The order of the levels of the field of a Gaussian charge

In the continuum in three dimensions, H = −½∇² + V(r) in atomic units, with V(r) = −erf(0.25r)/r. A level's label starts with its number of radial nodes plus ℓ + 1. In what order do the lowest levels come, and how short a proof does each step have?

Bounds are rounded outwards (lower ones down, upper ones up), and each staircase's heights away from the curve that it bounds, sometimes with an extra margin. Gaps between levels come from the printed numbers.

At a fixed energy ε, w = √r times the radial function obeys w″ = Qw in the variable ln r, with Q = (ℓ + ½)² + 2r²(V − ε). By Sturm's theorem its zeros count the sector's levels below ε, and raising Q can only remove zeros. So a staircase above Q can prove that one level is below ε, and a staircase below Q that the next is above. The table lists consecutive levels from a validated integration, with the running number of states, not counting spin. It then gives the gap to the next level, between the middles of their intervals and relative to the lower one's binding energy, a separating ε, and the fewest steps found for the two staircases, with at most 60 each and round radii.

level | E between | states | gap | ε | steps
1s | −0.1537 and −0.1536 | 1 | 40% | −0.12 | 6 + 3
2p | −0.09292 and −0.09291 | 4 | 27% | −0.08 | 9 + 11
2s | −0.06791 and −0.06790 | 5 | 22% | −0.058 | 14 + 7
3d | −0.05309 and −0.05308 | 10 | 14% | −0.049 | 13 + 20
3p | −0.04553 and −0.04552 | 13 | 19% | −0.041 | 17 + 22
3s | −0.03670 and −0.03669 | 14 | 15% | −0.033 | 24 + 8
4f | −0.03116 and −0.03115 | 21 | 3.7% | – | none found
4d | −0.03002 and −0.03001 | 26 | 10% | −0.028 | 21 + 52
4p | −0.02690 and −0.02689 | 29 | – | – | –

Three of these pairs of staircases are written out below. On a step of height ±k², let a be k times its length in ln r. Then y = w′/w becomes k(y + k tanh a)/(k + y tanh a) for +k², and k(y − k tan a)/(k + y tan a) for −k². A finite first step starts w at y = k, and the last step adds a zero if it's entered with y < −k. A wall is an infinitely high step, which starts w at zero or ends the count. Each row gives the radius where a step ends, its height (proved in interval arithmetic), a, the new y and the zeros so far. The proof itself uses unrounded a and y.

For 2p < −0.08, Q = 2.25 + 0.16r² − 2r erf(0.25r), and a staircase above Q must give at least one zero:
r | height | a | y | zeros
2.25 | 2.26 | – | 1.503 | 0
3.2 | 0.48 | 0.2440 | 1.099 | 0
4.1 | −0.86 | 0.2298 | 0.6903 | 0
5.1 | −2.05 | 0.3125 | 0.1971 | 0
8.6 | −3.06 | 0.9140 | −1.808 | 0
10.5 | −1.1 | 0.2094 | −3.204 | 0
13 | 3.3 | 0.3880 | −7.277 | 0
20 | 26.26 | 2.208 | 5.892 | 1
∞ | wall | – | – | 1

For 2s > −0.08, Q = 0.25 + 0.16r² − 2r erf(0.25r), and a staircase below Q must give at most one zero:
r | height | a | y | zeros
0.47 | 0.16 | – | 0.4000 | 0
0.94 | −0.1 | 0.2192 | 0.2571 | 0
1.35 | −0.45 | 0.2428 | 0.08305 | 0
1.8 | −0.95 | 0.2804 | −0.1929 | 0
2.3 | −1.59 | 0.3091 | −0.6261 | 0
2.85 | −2.37 | 0.3301 | −1.340 | 0
3.6 | −3.42 | 0.4320 | −3.294 | 0
10 | −5.74 | 2.448 | −0.6068 | 1
12.5 | −3.75 | 0.4321 | −1.753 | 1
16 | 0.25 | 0.1234 | −2.971 | 1
∞ | 9.2 | – | k ≈ 3.033 | 1

For 2s < −0.058, Q = 0.25 + 0.116r² − 2r erf(0.25r), and a staircase above Q must give at least two zeros:
r | height | a | y | zeros
0.97 | 0.26 | – | 0.5099 | 0
1.5 | −0.16 | 0.1744 | 0.3589 | 0
1.95 | −0.7 | 0.2195 | 0.1572 | 0
2.45 | −1.29 | 0.2593 | −0.1390 | 0
3 | −2.06 | 0.2907 | −0.5853 | 0
3.7 | −2.97 | 0.3614 | −1.419 | 0
6.7 | −4.14 | 1.208 | 8.093 | 1
11 | −7.7 | 1.376 | −0.3777 | 1
12.5 | −6.62 | 0.3289 | −1.322 | 1
14.5 | −4.36 | 0.3099 | −2.497 | 1
16.5 | −1.16 | 0.1392 | −3.921 | 1
20 | 6.66 | 0.4965 | −9.059 | 1
29 | 39.81 | 2.344 | 6.994 | 2
∞ | wall | – | – | 2

For 3d > −0.058, Q = 6.25 + 0.116r² − 2r erf(0.25r), and a staircase below Q must give no zeros:
r | height | a | y | zeros
3.5 | 2.18 | – | 1.476 | 0
4.9 | 0.05 | 0.07524 | 0.9983 | 0
6.2 | −1.34 | 0.2724 | 0.5439 | 0
12.5 | −2.34 | 1.073 | −1.372 | 0
15.5 | −0.63 | 0.1707 | −2.149 | 0
20 | 3.11 | 0.4495 | −2.889 | 0
∞ | 12.64 | – | k ≈ 3.555 | 0

For 3s < −0.033, Q = 0.25 + 0.066r² − 2r erf(0.25r), and a staircase above Q must give at least three zeros:
r | height | a | y | zeros
0.57 | 0.3 | – | 0.5477 | 0
0.97 | 0.1 | 0.1681 | 0.4660 | 0
1.35 | −0.2 | 0.1478 | 0.3457 | 0
1.65 | −0.6 | 0.1554 | 0.2097 | 0
1.9 | −1 | 0.1411 | 0.06570 | 0
2.2 | −1.4 | 0.1735 | −0.1403 | 0
2.5 | −1.9 | 0.1762 | −0.3928 | 0
2.85 | −2.4 | 0.2030 | −0.7509 | 0
3.3 | −3.1 | 0.2581 | −1.370 | 0
3.8 | −4 | 0.2822 | −2.433 | 0
6.2 | −5 | 1.095 | 6.100 | 1
7.5 | −9.2 | 0.5774 | 1.785 | 1
8.8 | −10.9 | 0.5277 | −0.1058 | 1
10.5 | −12.2 | 0.6169 | −2.640 | 1
20 | −13.3 | 2.350 | 0.6076 | 2
22 | −11.8 | 0.3274 | −0.5273 | 2
24 | −9.7 | 0.2710 | −1.461 | 2
25.5 | −7.8 | 0.1693 | −2.129 | 2
28 | −4 | 0.1871 | −3.141 | 2
30 | −0.3 | 0.03779 | −4.036 | 2
33 | 6.2 | 0.2373 | −5.554 | 2
38 | 19.6 | 0.6246 | −10.17 | 2
52 | 74.8 | 2.713 | 9.642 | 3
∞ | wall | – | – | 3

For 4f > −0.033, Q = 12.25 + 0.066r² − 2r erf(0.25r), and a staircase below Q must give no zeros:
r | height | a | y | zeros
5.8 | 3.33 | – | 1.825 | 0
7.7 | 0.86 | 0.2628 | 1.370 | 0
9.5 | −0.78 | 0.1855 | 0.9329 | 0
11.5 | −2.03 | 0.2722 | 0.4525 | 0
20.5 | −2.91 | 0.9861 | −1.517 | 0
24.5 | −1.02 | 0.1800 | −2.341 | 0
30 | 2.86 | 0.3425 | −3.279 | 0
∞ | 11.64 | – | k ≈ 3.412 | 0